Stability against breakup of charges (+3, +3, −2, −2) of masses (∞, 10, 1, 1)

Four point charges move in continuous three-dimensional space, with H = Σ pᵢ²/2mᵢ + Σᵢ<ⱼ qᵢqⱼ/rᵢⱼ and ħ = 1. Particles 1 to 4 have charges +3, +3, −2, −2 and masses ∞, 10, 1, 1. E is the bottom of the spectrum, with identical particles symmetric in space. Labels such as 13 name groups of particles. Is there a bound state, and by how much?

All bounds are rounded outwards (lower ones down, upper ones up), with T and the required −V rounded up. Percentages come from the printed numbers and, except the first trial function's, are rounded down.

By the HVZ theorem the continuum starts at the lowest breakup into two fragments. A trial energy proves binding only against lower bounds on those. A fragment with no attraction counts as 0, and a pair with attraction −g/r and ν = 1/mᵢ + 1/mⱼ has −g²/(2ν). Triples are bounded below by a verified local energy (Barta) or by their pairs. Upper bounds come from Gaussians or from their own breakups. Rounded outwards:
13, 14: g = 6, ν = 1, energy −18
23, 24: g = 6, ν = 1.1, energy [−16.364, −16.363]
123, 124: [−18.039, −18.000], not shown to be below its pair 13
134: [−23.495, −23.444], at least 30% below its pair 13
234: [−21.260, −21.212], at least 29% below its pair 23

The breakups, up to symmetry, are:
fragments | their charges | energy
13 + 24 | +1, +1 | [−34.364, −34.363]
134 + 2 | −1, +3 | [−23.495, −23.444]
234 + 1 | −1, +3 | [−21.260, −21.212]
123 + 4 | +4, −2 | [−18.039, −18.000]
12 + 34 | +6, −4 | 0
The lowest is 13 + 24.

A first trial function is exp(−Σ aᵢⱼrᵢⱼ²), with a₁₃ = a₁₄ = 5.3, a₂₃ = a₂₄ = 1.9 and the rest zero. Its kinetic energy is (3/2)Σaν ≈ (3/2)(2 × 5.3 × 1 + 2 × 1.9 × 1.1) ≈ 22.2. Each ⟨1/r⟩ is √(8/(πΩ)), where Ω is the pair's resistance in a network of conductances aᵢⱼ: Ω₁₂ = 0.3575, Ω₁₃ = Ω₁₄ = 0.1638, Ω₂₃ = Ω₂₄ = 0.3326, Ω₃₄ = 0.2778. The potential energy is 9 × 2.669 − 12 × 3.943 − 12 × 2.767 + 4 × 3.028 ≈ −44.4. The total, about −22.2, is 35% short of −34.364.

Sums of such Gaussians, symmetrized and with every aᵢⱼ locally optimized as a random search adds terms, under a growing cap on their widths (and, below 50 terms, for 8% weaker repulsions, as a first search without this stayed above the lowest breakup), give in ball arithmetic the upper bounds U. Margins are relative, and rounded down.
Gaussians | U | margin below −34.364 | seconds
1 | −27.3 | −20.6% | 0.04
3 | −31.1 | −9.50% | 0.1
8 | −33.7 | −1.94% | 0.7
20 | −34.433 | 0.200% | 2.1
60 | −34.715 | 1.02% | 4.4
200 | −34.728 | 1.05% | 16

U first passes −34.364 with 20 Gaussians. The system is bound, by at least 0.364. A separate splitting of H into triples gives E ≥ −41.70, so the binding energy is at most 7.34.

In the last trial state (⟨1/r⟩ is rounded so as to raise the energy, and ⟨r⟩ is uncertified):
pairs | qᵢqⱼ | ⟨1/r⟩ | ⟨r⟩ | ⟨r⟩ of the pair alone
12 | +9 | 2.5426 | 0.434 | –
13, 14 | −6 | 4.5367 | 0.340 | 0.250
23, 24 | −6 | 4.0825 | 0.368 | 0.275
34 | +4 | 2.7729 | 0.470 | –
Its potential energy is thus V ≤ −69.455, and its kinetic energy is found to be T ≤ 20.196/m₂ + 16.355/m₃ + 16.355/m₄. For other masses the same state, best dilated, gives E ≤ −V²/(4T). That proves binding if it's below each breakup whose fragments don't have opposite charges, since a 1/r tail binds any that do. For example:
change | T | E ≤ | those breakups ≥ | verdict
m₂ × 0.5 | 36.750 | −32.81 | −33.00 (13 + 24) | undecided
m₂ × 0.9 | 34.954 | −34.50 | −34.20 (13 + 24) | bound
m₂ × 1.1 | 34.546 | −34.90 | −34.50 (13 + 24) | bound
m₂ × 2 | 33.720 | −35.76 | −35.15 (13 + 24) | bound
m₃ × 0.5 | 51.085 | −23.60 | −26.58 (14 + 23) | undecided
m₃ × 0.9 | 36.547 | −32.99 | −32.87 (14 + 23) | bound
m₃ × 1.1 | 33.243 | −36.27 | −36.17 (13 + 24) | bound
m₃ × 2 | 26.553 | −45.41 | −52.37 (13 + 24) | undecided
m₃ and m₄ × 0.5 | 67.440 | −17.88 | −17.58 (13 + 24) | bound
m₃ and m₄ × 0.9 | 38.365 | −31.43 | −31.07 (13 + 24) | bound
m₃ and m₄ × 1.1 | 31.756 | −37.97 | −37.64 (13 + 24) | bound
m₃ and m₄ × 2 | 18.375 | −65.63 | −66.00 (13 + 24) | undecided
At the original masses it's enough that −V ≥ 69.094 > √(4 × 34.730 × 34.364). The repulsions add up to at most 33.98 and can only raise thresholds, so they could all be 1.0% stronger.

Suppose that only one level of the trial state's symmetry lay below ρ = −34.364, which isn't proved. With the state's variance of 28.7 and ρ − U ≥ 0.364, Temple's inequality would give E ≥ −34.72861 − 28.7/0.364 ≥ −113.6, no better than −41.70. A further calculation, which weights the residual by the inverse kinetic energy (Lehmann and Goerisch), would give −34.835. Without the hypothesis, this shows only that some level lies between that value and ρ.